Rotational levels of ¹¹⁵In¹⁹F⁺ up to J = 80

For the ²Σ⁺ state of ¹¹⁵In¹⁹F⁺, with electron spin ignored, let ρ = r/(1.937 Å) > 0 be the scaled bond length and z = 1 − 1/ρ. At rotational quantum number J, in cm⁻¹,

H_J = 0.2756(−d²/dρ² + J(J + 1)/ρ²) + V, V = 260900z² − 637000z³ − 340000z⁴ − 165000z⁵ + 9400000z⁶.

The constant B = 0.2756 belongs to the reduced mass 16.303 u. V was fitted to B3LYP/def2-TZVPP energies from 1.73 to 2.35 Å (rms error 2 cm⁻¹ about its unrounded minimum) and made to keep a single well outside that range; the rounded numbers define H_J.

Bound the lowest eigenvalue E(J) for J ≤ 80, and the rotational constant B₀ = 0.2756⟨1/ρ²⟩ of the J = 0 state. All claims are about this model, not about experiment.

Bounds, including the coefficients of linear ones, the range of B₀'s percentage change and any figure marked "at least", are rounded outwards (lower ones down, upper ones up). Gaps and percentages come from the printed numbers.

By Sturm's theorem V ≥ 109930z² for all z < 1. The right side is Kratzer's potential, 109930/ρ² − 219860/ρ + 109930. Its 1/ρ² term joins the centrifugal one, leaving a Coulomb problem at any J. With g = 109930/0.2756 = 398875.181 and n = ½ + √(g + (J + ½)²),

E(J) ≥ 109930·(1 − g/n²).

At J = 0, n = 632.065857 and E ≥ 173.9; at J = 80, n = 637.175295 and E ≥ 1927.1. The curve 109000z², also under V and with its own g = 395500.726, gives a lower bound β on the next level when n is raised by 1.

Trial functions ρ^p exp(−bρ) have rational moments. For J = 0 take p = 965.84 and b = 963, so that (1931.68 − k)⟨zᵏ⁺¹⟩ = (5.68 − 2k)⟨zᵏ⟩ + k⟨zᵏ⁻¹⟩ and ⟨z⟩ = 0.00294, ⟨z²⟩ = 0.00052356, ⟨z³⟩ = 3.50×10⁻⁶, ⟨z⁴⟩ = 8.14×10⁻⁷, ⟨z⁵⟩ = 6.29×10⁻⁹ and ⟨z⁶⟩ = 2.10×10⁻⁹. The kinetic energy is 0.2756·963²/1930.68 = 132.38 and ⟨V⟩ = 136.60 − 2.23 − 0.28 − 0.001 + 0.02. The sum ε, rounded up below, is an upper bound, and with the variance σ² Temple's lower bound is ε − σ²/(β − ε).

J | Kratzer's bound | p | b | ε | σ² | β | Temple's bound
0 | 173.9 | 965.84 | 963 | 266.5 | 338 | 518.1 | 265.1
20 | 289.2 | 963.3 | 960 | 381.6 | 342 | 632.9 | 380.2
40 | 622.9 | 960.5 | 956 | 715.3 | 342 | 965 | 713.8
60 | 1171.0 | 953.6 | 947 | 1265.8 | 347 | 1510.5 | 1264.3
80 | 1927.1 | 943.5 | 934 | 2030.3 | 356 | 2262.8 | 2028.6

At J = 80 the gap between the bounds, relative to the rotational energy 1764, is 5.9% with Kratzer's curve (200 ms) and 0.096% with Temple's (60 ms, given β). Mixing in the powers ρ^(p−2) to ρ^(p+2) gives [2029.9836, 2029.9880], or 0.00025% (4 ms, given β, p and b), and with ρ^(p−4) to ρ^(p+4) the gap is 9.6×10⁻⁷% (6 ms). Those nine functions give 266.272985 ≤ E(0) ≤ 266.272996, 381.350779 ≤ E(20) ≤ 381.350790, 715.029600 ≤ E(40) ≤ 715.029613, 1265.556523 ≤ E(60) ≤ 1265.556536 and 2029.987541 ≤ E(80) ≤ 2029.987558.

H_J is linear in λ = J(J + 1), so E is a minimum of linear functions and concave in λ. It lies above the chord from λ = 0 to 6480, and below the line given by the J = 0 trial function, whose ⟨1/ρ²⟩ is 1926²/(1931.68·1930.68). For all 81 values of J at once,

266.272 + 0.272178λ ≤ E(J) ≤ 266.5 + 0.274124λ.

At J = 40 (λ = 1640) this reads 712.64392 ≤ E ≤ 716.06336. The chord loses 2.4 there, against 92 for Kratzer's curve.

B₀ is the slope at λ = 0, so it lies between the slopes of the chords on either side. The operator is just as well defined for the unphysical λ = ±¼. Thirteen functions give E ≥ 266.204465075 at λ = −¼, E ≤ 266.272994920 at 0 and E ≥ 266.341524704 at ¼, so 0.27411913 ≤ B₀ ≤ 0.27411938. Zero-point motion thus changes the rotational constant of ¹¹⁵In¹⁹F⁺ by −0.5374% to −0.5372%. Dunham's first-order estimate, with ω = 2√(0.2756·260900) and a₁ = −637000/260900 − 2, is B + 3B²(1 + a₁)/ω = 0.2741377, too high by at least 1.8×10⁻⁵.

Concavity also makes the rigid rotor E(0) + B₀λ an upper bound. Its certified excess, beside the usual centrifugal estimate (0.2756²/260900)λ², is:

J | excess | estimate
20 | [0.05222, 0.05236] | 0.051355
40 | [0.79874, 0.79918] | 0.7830
60 | [3.99246, 3.99341] | 3.8998
80 | [12.5773, 12.5791] | 12.225

At J = 80 the estimate is too low by at least 0.35.

Gaps and ratios use the printed bounds unless stated. Intermediate decimals and uncertified values are each rounded from full precision.